A one-dimensional cluster ABCD with contact forces

The real line holds one particle A of mass 5, one particle B of mass 1, one particle C of mass 5 and one particle D of mass 1. H = Σpᵢ²/2mᵢ + Σgᵢⱼδ(xᵢ − xⱼ) over six pairs (ħ = 1), where g(AB) = −3, g(AC) = 0, g(AD) = 1, g(BC) = 1, g(BD) = −4 and g(CD) = −2. Is ABCD stable, and where is the bottom E of its spectrum?

Decimal bounds, including those on the margin of stability, are rounded outwards (lower ones down, upper ones up). Percentages come from the printed bounds.

A pair of reduced mass μ has the cusp exp(−κ|x|), with κ = −μg: κ(AB) = 3 × 5/6 = 5/2, κ(AC) = 0 × 5/2 = 0, κ(AD) = −1 × 5/6 = −5/6, κ(BC) = −1 × 5/6 = −5/6, κ(BD) = 4 × 1/2 = 2 and κ(CD) = 2 × 5/6 = 5/3. So AB is bound at −½ × 5/2 × 3 = −15/4, BD is bound at −½ × 2 × 4 = −4 and CD is bound at −½ × 5/3 × 2 = −5/3.

Hall–Post: the internal kinetic energy is the sum of the pairs' relative ones with weights (mᵢ + mⱼ)/12, and each weight divides that pair's energy. Dropping the AD and BC repulsion leaves E ≥ −(15/4)/(1/2) − 4/(1/6) − (5/3)/(1/2) = −209/6 ≥ −34.8334.

Barta: E is at least the least Hψ/ψ of any positive ψ. The product ψ of the six cusps cancels every δ, and decays in each gap at the rate a = Σκ of the pairs spanning it. With vᵢ = −∂ᵢ ln ψ/mᵢ, the twelve orderings up to reflection have
ordering | a | v | Hψ/ψ = −Σ½mv² | probability, rounded to sum to 1
ABCD | 5/3, 1/3, 17/6 | −1/3, 4/3, −1/2, 17/6 | −209/36 | 0.1339
ABDC | 5/3, 1/3, 5/6 | −1/3, 4/3, −1/2, 1/6 | −49/36 | 0.4553
ACBD | 5/3, 5/2, 17/6 | −1/3, −1/6, −1/3, 17/6 | −53/12 | 0.0178
ACDB | 5/3, 5/2, 11/3 | −1/3, −1/6, −7/6, 11/3 | −31/4 | 0.0138
ADBC | 5/3, 37/6, 5/6 | −1/3, −9/2, 16/3, 1/6 | −889/36 | 0.0246
ADCB | 5/3, 37/6, 11/3 | −1/3, −9/2, 1/2, 11/3 | −71/4 | 0.0056
BACD | 11/3, 1/3, 17/6 | −11/3, 2/3, −1/2, 17/6 | −449/36 | 0.0609
BADC | 11/3, 1/3, 5/6 | −11/3, 2/3, −1/2, 1/6 | −289/36 | 0.2070
BCAD | 11/3, 37/6, 17/6 | −11/3, −1/2, 2/3, 17/6 | −449/36 | 0.0033
BDAC | 11/3, 5/2, 5/6 | −11/3, 7/6, 1/3, 1/6 | −31/4 | 0.0276
CABD | 5/6, 5/2, 17/6 | −1/6, −1/3, −1/3, 17/6 | −53/12 | 0.0357
CBAD | 5/6, 37/6, 17/6 | −1/6, −16/3, 2/3, 17/6 | −233/12 | 0.0145
The least value, in ADBC, proves E ≥ −889/36 ≥ −24.6945. The probabilities go as 1/Πa, and averaging with their unrounded values gives E ≤ −5.4044.

The v need not be a gradient. Squaring ∂ᵢ + mᵢvᵢ proves E ≥ −max Σ½mv² whenever the separation speeds of two neighbours, before and after their exchange, add up to at least −2g: 6 for AB, 0 for AC, −2 for AD, −2 for BC, 8 for BD and 4 for CD. The optimum rounds to this, with v reversed and negated in mirror images.
ordering | v | Σ½mv²
ABCD | −0.34, 1.68, −0.74, 3.68 | 9.8404
ABDC | −1.44, −0.15, 1.58, 1.16 | 9.80745
ACBD | −0.74, −0.12, 0.36, 4 | 9.4698
ACDB | −0.6, −0.16, −0.32, 4.1 | 9.4202
ADBC | 0, −3.14, 3.13, −0.01 | 9.8285
ADCB | −0.21, −3.66, 0.56, 1.87 | 9.3405
BACD | −3.32, 0.66, −0.47, 2.32 | 9.84365
BADC | −3.93, 0.78, −1.01, 0.2 | 9.8535
BCAD | −2.76, −0.6, 0.66, 2.41 | 8.70185
BDAC | −4.17, 0.71, 0.52, 0.17 | 9.69475
CABD | −0.2, −0.75, 0.84, 3.97 | 9.7395
CBAD | −0.04, −3.93, 0.5, 1.67 | 9.7459
In ADBC, for instance, AD has −3.14 + 1.17 = −1.97 with DABC, DB has 6.27 + 1.73 = 8 with ABDC and BC has −3.14 + 1.31 = −1.83 with ADCB. Hence E ≥ −9.8535.

For an upper bound, let the rate in a gap depend freely on the two groups that it separates: a = 3.2 for A–BCD, 3.8 for B–ACD, 2 for C–ABD, 3.1 for D–ABC, 2.3 for AB–CD, 3.5 for AC–BD and 6.1 for AD–BC.
ordering | probability | v | Σ½mv² | contacts Σga
ABCD | 0.1040 | −0.64, 0.9, −0.16, 3.1 | 6.298 | −9.6 + 2.3 − 6.2 = −13.5
ABDC | 0.1612 | −0.64, 0.9, 0.3, 0.4 | 1.874 | −9.6 − 9.2 − 4 = −22.8
ACBD | 0.0684 | −0.64, −0.06, 0.4, 3.1 | 5.918 | 3.5 − 12.4 = −8.9
ACDB | 0.0558 | −0.64, −0.06, −0.3, 3.8 | 8.298 | −7 − 15.2 = −22.2
ADBC | 0.0608 | −0.64, −2.9, 4.1, 0.4 | 14.03 | 3.2 − 24.4 + 2 = −19.2
ADCB | 0.0320 | −0.64, −2.9, 0.46, 3.8 | 12.98 | 3.2 − 12.2 + 3.8 = −5.2
BACD | 0.0876 | −3.8, 0.3, −0.16, 3.1 | 12.31 | −11.4 − 6.2 = −17.6
BADC | 0.1358 | −3.8, 0.3, 0.3, 0.4 | 7.890 | −11.4 + 2.3 − 4 = −13.1
BCAD | 0.0330 | −3.8, −0.46, 0.6, 3.1 | 13.45 | 3.8 + 3.1 = 6.9
BDAC | 0.0892 | −3.8, 0.3, 0.3, 0.4 | 7.890 | −15.2 + 3.5 = −11.7
CABD | 0.1094 | −0.4, −0.3, 0.4, 3.1 | 5.510 | −10.5 − 12.4 = −22.9
CBAD | 0.0628 | −0.4, −4.1, 0.6, 3.1 | 14.51 | 2 − 18.3 + 3.1 = −13.2
The unrounded entries give E ≤ −7.8259, and sums of 3, 8 and 24 such functions give −7.9220, −8.1033 and −8.1993 (0.68 s).

Against E ≤ −8.1993, relative gaps are 325% for Hall–Post, 201% for Barta and 20% for the unrounded v, whose bound is −9.8358 (10 ms). Dropping the AD repulsion lowers that to −10.578. Dropping the BC repulsion lowers that to −10.278. Uncertified, the optimum's multipliers (and the trial state) give probability 0.132 (0.140) to ABDC, 0.243 (0.127) to BADC and under 0.001 (0.113) to CABD, the trial state's three likeliest orderings, while ⟨δ⟩ is 2.61 (2.48) for AB, under 0.01 (0.95) for AC, under 0.01 (1.12) for AD, under 0.01 (0.89) for BC, 1.95 (1.91) for BD and 2.02 (1.64) for CD.

The same bound on the fragments gives thresholds of at least −7.8805 for C + ABD, at least −5.6288 for A + BCD, −65/12 for AB + CD, −4 for AC + BD, at least −3.7501 for D + ABC, at least −1.6667 for B + ACD and 0 for AD + BC. So ABCD is stable, by at least 0.3188, or about 3.9% of |E|.